Quantum free energy of a crystal with the diamond structure at T = 1/10

An infinite crystal has lattice vectors (0, 2, 2), (2, 0, 2) and (2, 2, 0), with A of mass 1 at (0, 0, 0), (1, 1, 1). Each pair along a unit vector n has energy ½κ(n·(u − u′))² in its displacements, with κ = 3 at distance √3 and κ = 2 at distance 2√2. With ħ and Boltzmann's constant 1, bound W, the excess of the quantum over the classical free energy per mode.

Bounds are rounded outwards (lower ones down, upper ones up), and the gaps between them come from the printed numbers.

W is the mean of g = T ln(sinh y/y), y = 5√x, over the eigenvalues x = ω² of D, the matrix of force constants. As a sum of T ln(1 + x/ν²) over Matsubara frequencies ν, g(x) has derivatives of alternating sign. Since (a − b)² ≤ 2a² + 2b² for each spring, x is at most twice the highest ω² of one atom with the rest clamped, so x ≤ 24.

Each site has four springs of 3 and twelve springs of 2, so its own block of D has eigenvalues 12, 12, 12 and it adds to tr D² 3×12² + 4×9 + 12×4 = 516.

For k = 0, 1, …, the moments mₖ = ⟨xᵏ⟩ begin 1, 12, 172, 2704, 44964, 776912, 13810688, 251012368. The means of (24 − x)xᵏ begin 12, 116, 1424, 19932, 302224, 4835200.

A Gauss, Radau or Lobatto rule replaces the spectrum by a few weighted nodes with the same moments up to order K, fixing none, one or both ends of x's range as nodes. The others are the roots of a polynomial that is orthogonal under the weight which vanishes at those ends. The rule integrates a Hermite interpolant of g, whose remainder has one sign, so rules with a node at 0 give lower bounds and the others upper bounds.
K = 1: Lobatto gives (1/2) g(0) + (1/2) g(24), so W ≥ 1.030.
   Gauss gives g(12), so W ≤ 1.378.
K = 2: Radau gives (7/43) g(0) + (36/43) g(43/3), so W ≥ 1.280.
   Radau gives (36/43) g(29/3) + (7/43) g(24) ≈ 1.0138 + 0.3354, so W ≤ 1.350.
K = 3: Lobatto gives (227/2136) g(0) + 0.8060 g(356/29) + (179/2040) g(24) ≈ 0 + 1.125 + 0.181, so W ≥ 1.306.
   Gauss, from the roots of 7x² − 160x + 716, gives 0.4463 g((80 − 2√347)/7) + 0.5537 g((80 + 2√347)/7) ≈ 0.408 + 0.928, so W ≤ 1.336.
K = 4: Radau, from the roots of 179x² − 4655x + 26387, gives 0.04984 g(0) + 0.5132 g(8.349) + 0.43696 g(17.657) ≈ 0 + 0.5688 + 0.7547, so W ≥ 1.323.
   Radau, from the roots of 227x² − 4625x + 17771, gives 0.3509 g(5.138) + 0.61406 g(15.236) + 0.03505 g(24) ≈ 0.2882 + 0.9734 + 0.0722, so W ≤ 1.334.
K = 5: Lobatto, from the roots of 17771x² − 417176x + 2067647, gives 0.034767 g(0) + 0.42683 g(7.1093) + 0.51821717 g(16.365787) + 0.020188 g(24) ≈ 0 + 0.42889 + 0.85646 + 0.04159, so W ≥ 1.3269.
   Gauss, from the roots of 1315x³ − 45052x² + 441955x − 1110276, gives 0.223077 g(3.85972) + 0.484056 g(11.6938) + 0.292867 g(18.7066) ≈ 0.1527 + 0.6567 + 0.5230, so W ≤ 1.3324.
K = 6: Radau, from the roots of 30841x³ − 1168135x² + 13265416x − 42479103, gives 0.01929 g(0) + 0.2957 g(5.416) + 0.46172 g(13.215) + 0.22326 g(19.245) ≈ 0 + 0.2510 + 0.6733 + 0.4053, so W ≥ 1.3296.
   Radau, from the roots of 143771x³ − 4501331x² + 39675272x − 88173315, gives 0.1786 g(3.376) + 0.42929 g(10.305) + 0.38265 g(17.628) + 0.009498 g(24) ≈ 0.1121 + 0.5401 + 0.6603 + 0.0196, so W ≤ 1.3321.

Gaps are relative to the last row's midpoint, W ≈ 1.33, and some odd K are skipped.
K | W ≥ | W ≤ | gap/W
6 | 1.3296 | 1.3321 | 0.19%
7 | 1.3302 | 1.3318 | 0.12%
8 | 1.33085 | 1.33162 | 0.058%
10 | 1.33118 | 1.33148 | 0.023%
12 | 1.33130 | 1.33143 | 0.0098%
These rules and 12 exact moments took 0.5 s. The Wigner–Kirkwood series begins 5 − 1075/18 + 845000/567 − 3903125/84 ≈ −45030, with growing terms. Over a range of T, K = 8 gives:
T | W ≥ | W ≤
2/5 | 0.842938 | 0.842945
1/5 | 1.12264 | 1.12284
1/10 | 1.33085 | 1.33162
1/20 | 1.4692 | 1.4707
1/40 | 1.5556 | 1.5576

The derivatives of √x alternate too, so the K = 12 rules put the zero-point energy per mode at 1.67797 ≤ ⟨ω⟩/2 ≤ 1.67869.